Choosing moments to bound the energy of a C₈H₈ non-Kekulé diradical with one triangle in the Pariser–Parr–Pople model

The molecule is C₈H₈, with the SMILES [CH2]C(=C)C1=C([CH2])C1=C. Its eight carbons, numbered in that order, have one π orbital each, and the eight bonds are 1–2–3, 4–5–6, 7–8, 2–4, 4–7 and 5–7. The Hamiltonian is H = −t Σ hᵢⱼ + U Σ nᵢ↑nᵢ↓ + Σ Vᵢⱼ(nᵢ − 1)(nⱼ − 1), where hᵢⱼ = Σσ (c†ᵢσ cⱼσ + h.c.) hops along a bond. Here t = 2.4 eV and U = 11.26 eV. The geometry is idealized as flat, with bonds of 1.4 Å, regular rings, radial bonds from the rings and 120° angles in the chains; 1–2–4–5 is trans. The last sum has each pair of atoms once. At r Å apart, Vᵢⱼ is Ohno's form U/√(1 + (Ur/14.4)²) rounded to 0.01 eV, which at the shortest distances gives 7.59 eV at 1.40 Å, 5.25 eV at 2.425 Å and 4.81 eV at 2.705 Å.

E₀ is the lowest energy of this finite lattice model with eight π electrons. Which of nine families of constraints raise a lower bound on it most cheaply?

Bounds are rounded outwards (lower ones down, upper ones up). Unless stated otherwise, gaps and percentages come from the printed numbers.

The Hückel levels are −5.935, −3.510, −1.483, 0 (twice), 2.400, 3.883 and 4.645 eV, so eight free electrons leave an open shell, with two in the two orbitals at 0 eV, at a total of −21.86 eV. With the interaction, the best determinant found, with Sᶻ = 1, gives E₀ ≤ −14.607 eV, and a Lanczos vector of spin 1 over 4900 determinants gives E₀ ≤ −15.476 eV. Their difference, 0.869 eV, serves as the correlation energy.

A ground state makes the matrix ⟨A†B⟩ positive semidefinite for A, B in any list of operators, and has ⟨A†(Σnᵢ − 8)⟩ = 0, so the least ⟨H⟩ under these conditions is a lower bound. The first list has 1, cᵢσ, nᵢ, nᵢ↑nᵢ↓, cᵢ↑cᵢ↓, the spins Sᵢ and their adjoints. Averaging over spin rotations and the symmetry (1↔3, 5↔7, 6↔8) leaves 119 unknown moments, and the bound is −21.696 eV. No state has the optimal moments found. They make atom 2 empty, single and double with probabilities p₀ = 0.000, p₁ = 1.000 and p₂ = 0.000, for which Cauchy–Schwarz limits √(⟨h₁₂⟩² + ⟨h₂₃⟩² + ⟨h₂₄⟩²) to √(8p₁)(√p₀ + √p₂) = 0.00, yet they have √(1.250² + 1.250² + 0.874²) = 1.97.

At atom 2 the equations of motion are
  [c₂↑, H] = −2.4c₁↑ − 2.4c₃↑ − 2.4c₄↑ + 11.26n₂↓c₂↑ + φc₂↑,
  [n₂↓c₂↑, H] = 11.26n₂↓c₂↑ + φn₂↓c₂↑ − 2.4(n₂↓c₁↑ − S⁻₂c₁↓ + c†₁↓c₂↑c₂↓) − 2.4(n₂↓c₃↑ − S⁻₂c₃↓ + c†₃↓c₂↑c₂↓) − 2.4(n₂↓c₄↑ − S⁻₂c₄↓ + c†₄↓c₂↑c₂↓),
where φ = 7.59(n₁ − 1) + 7.59(n₃ − 1) + 7.59(n₄ − 1) + 4.81(n₅ − 1) + … is the potential of the other atoms.
They suggest some of these nine candidates, each taken together with adjoints, spin-rotated images and i ↔ j:
- Hubbard operators: nᵢ↓cᵢ↑ on the 8 atoms
- bond hops: c†ᵢσ cⱼσ′ on the 8 bonds
- spin-dressed electrons: Sᶻᵢcⱼ↑ + S⁻ᵢcⱼ↓ on the 8 bonds
- pair-dressed holes: c†ⱼ↓cᵢ↑cᵢ↓ on the 8 bonds
- spin twists: Sᵢ×Sⱼ on the 8 bonds
- distant spin dressings: Sᶻᵢcₖ↑ + S⁻ᵢcₖ↓ on the 9 pairs i, k two bonds apart
- distant charge dressings: nᵢcₖ↑ on the 9 pairs i, k two bonds apart
- three-site density matrices: ρ ⪰ 0 on the 10 connected triples
- stationarity conditions: ⟨[H, A†B]⟩ = 0, true of any eigenstate, for A and B of the form cᵢ↑ or nᵢ↓cᵢ↑

Each round tries every candidate left. The table gives the share of the remaining gap that it closes, and in brackets the moments that it adds. Of those that close at least 2% and a third of the round's largest share, the best per added moment is kept. A row ends when its family is kept. We stop after six rounds. Figures for sets whose bounds aren't printed use unrounded values.

candidate | round 1 | round 2 | round 3 | round 4 | round 5 | round 6
Hubbard operators | 55% (45)
bond hops | 80% (135) | 58% (126)
spin-dressed electrons | 0% (116) | 25% (147) | 34% (129)
pair-dressed holes | 33% (106) | 4% (145) | 11% (129) | 36% (197)
spin twists | 0% (15) | 0% (15) | 0.4% (42) | 3% (30) | 3% (30) | 0% (23)
distant spin dressings | 0% (139) | 22% (176) | 25% (156) | 19% (245) | 25% (313) | 14% (304)
distant charge dressings | 3% (138) | 34% (175) | 7% (155) | 7% (265) | 9% (359) | 9% (323)
three-site density matrices | 58% (384) | 35% (356) | 34% (306) | 44% (264) | 31% (218)
stationarity conditions | 0% (55) | 0% (55) | 0.5% (51) | 0.1% (51) | 0.4% (51) | 0.2% (51)

round | added | moments | largest block | seconds for the kept set | E₀ ≥ | gap/correlation energy
1 | Hubbard operators | 164 | 10 | 0.08 | −18.264 | 321%
2 | bond hops | 290 | 19 | 0.3 | −16.654 | 136%
3 | spin-dressed electrons | 419 | 19 | 0.4 | −16.253 | 89%
4 | pair-dressed holes | 616 | 28 | 0.8 | −15.972 | 57%
5 | three-site density matrices | 834 | 28 | 1.5 | −15.818 | 39%
6 | distant spin dressings | 1138 | 37 | 2.8 | −15.771 | 34%

The distant charge dressings work together with the Hubbard operators: they raise the bound by 0.157 eV in round 1, but by 0.958 eV in round 2. Once the bond hops are in, the gain from distant charge dressings falls from 0.958 eV to 0.088 eV. Leaving one family out of the final set multiplies its gap by 1.09 (Hubbard operators), 3.4 (bond hops), 2.2 (spin-dressed electrons), 1.29 (pair-dressed holes), 1.27 (three-site density matrices) and 1.16 (distant spin dressings).

Here are some uncertified moments of the optima found, beside the symmetry-averaged trial state's. Some spin correlations are left out.

moment | round 1 | round 2 | round 6 | trial state
⟨n₁⟩ | 1.011 | 1.000 | 0.990 | 0.991
⟨n₂⟩ | 1.021 | 1.026 | 1.017 | 1.014
⟨n₄⟩ | 0.935 | 0.925 | 0.939 | 0.944
⟨n₅⟩ | 0.966 | 0.971 | 0.976 | 0.978
⟨n₆⟩ | 1.045 | 1.054 | 1.056 | 1.052
⟨n₁↑n₁↓⟩ | 0.076 | 0.092 | 0.097 | 0.098
⟨n₂↑n₂↓⟩ | 0.223 | 0.220 | 0.212 | 0.210
⟨n₄↑n₄↓⟩ | 0.138 | 0.132 | 0.145 | 0.143
⟨n₅↑n₅↓⟩ | 0.185 | 0.180 | 0.184 | 0.186
⟨n₆↑n₆↓⟩ | 0.146 | 0.159 | 0.174 | 0.172
⟨h₁₂⟩ | 1.189 | 1.200 | 1.161 | 1.179
⟨h₂₄⟩ | 0.941 | 0.952 | 0.886 | 0.826
⟨h₄₅⟩ | 0.941 | 0.947 | 0.896 | 0.869
⟨h₅₆⟩ | 1.461 | 1.463 | 1.494 | 1.528
⟨h₅₇⟩ | 0.750 | 0.684 | 0.615 | 0.575
⟨S₁·S₂⟩ | – | – | −0.231 | −0.239
⟨S₂·S₄⟩ | – | – | −0.135 | −0.118
⟨S₄·S₅⟩ | – | – | −0.128 | −0.121
⟨S₅·S₆⟩ | – | – | −0.343 | −0.356

The mean occupations per one-electron orbital, each rounded on its own, are:

level | round 1 | round 2 | round 6 | trial state
−5.935 | 1.995 | 1.981 | 1.976 | 1.971
−3.510 | 1.985 | 1.978 | 1.931 | 1.931
−1.483 | 1.864 | 1.967 | 1.889 | 1.884
0.000 | 1.028 | 0.981 | 0.999 | 0.995
2.400 | 0.079 | 0.054 | 0.110 | 0.106
3.883 | 0.015 | 0.048 | 0.061 | 0.073
4.645 | 0.006 | 0.010 | 0.034 | 0.044

With the multipliers checked in interval arithmetic, the families kept give −15.771 ≤ E₀ ≤ −15.476 eV. For the plain Hubbard model on the same graph, in units of t, here is the bracket with the first list and Hubbard operators, and the share of it that one more family closes.

model | Hubbard, U = 1t | Hubbard, U = 2t | Hubbard, U = 4t
E₀ ≤ | −7.455 | −6.099 | −4.197
E₀ ≥ | −7.734 | −6.643 | −5.082
bond hops | 8% | 17% | 23%
spin-dressed electrons | 66% | 64% | 64%
pair-dressed holes | 13% | 12% | 9%
spin twists | 0% | 0% | 0%
distant spin dressings | 53% | 42% | 29%
distant charge dressings | 16% | 10% | 4%
three-site density matrices | 37% | 35% | 36%
stationarity conditions | <0.1% | <0.1% | <0.1%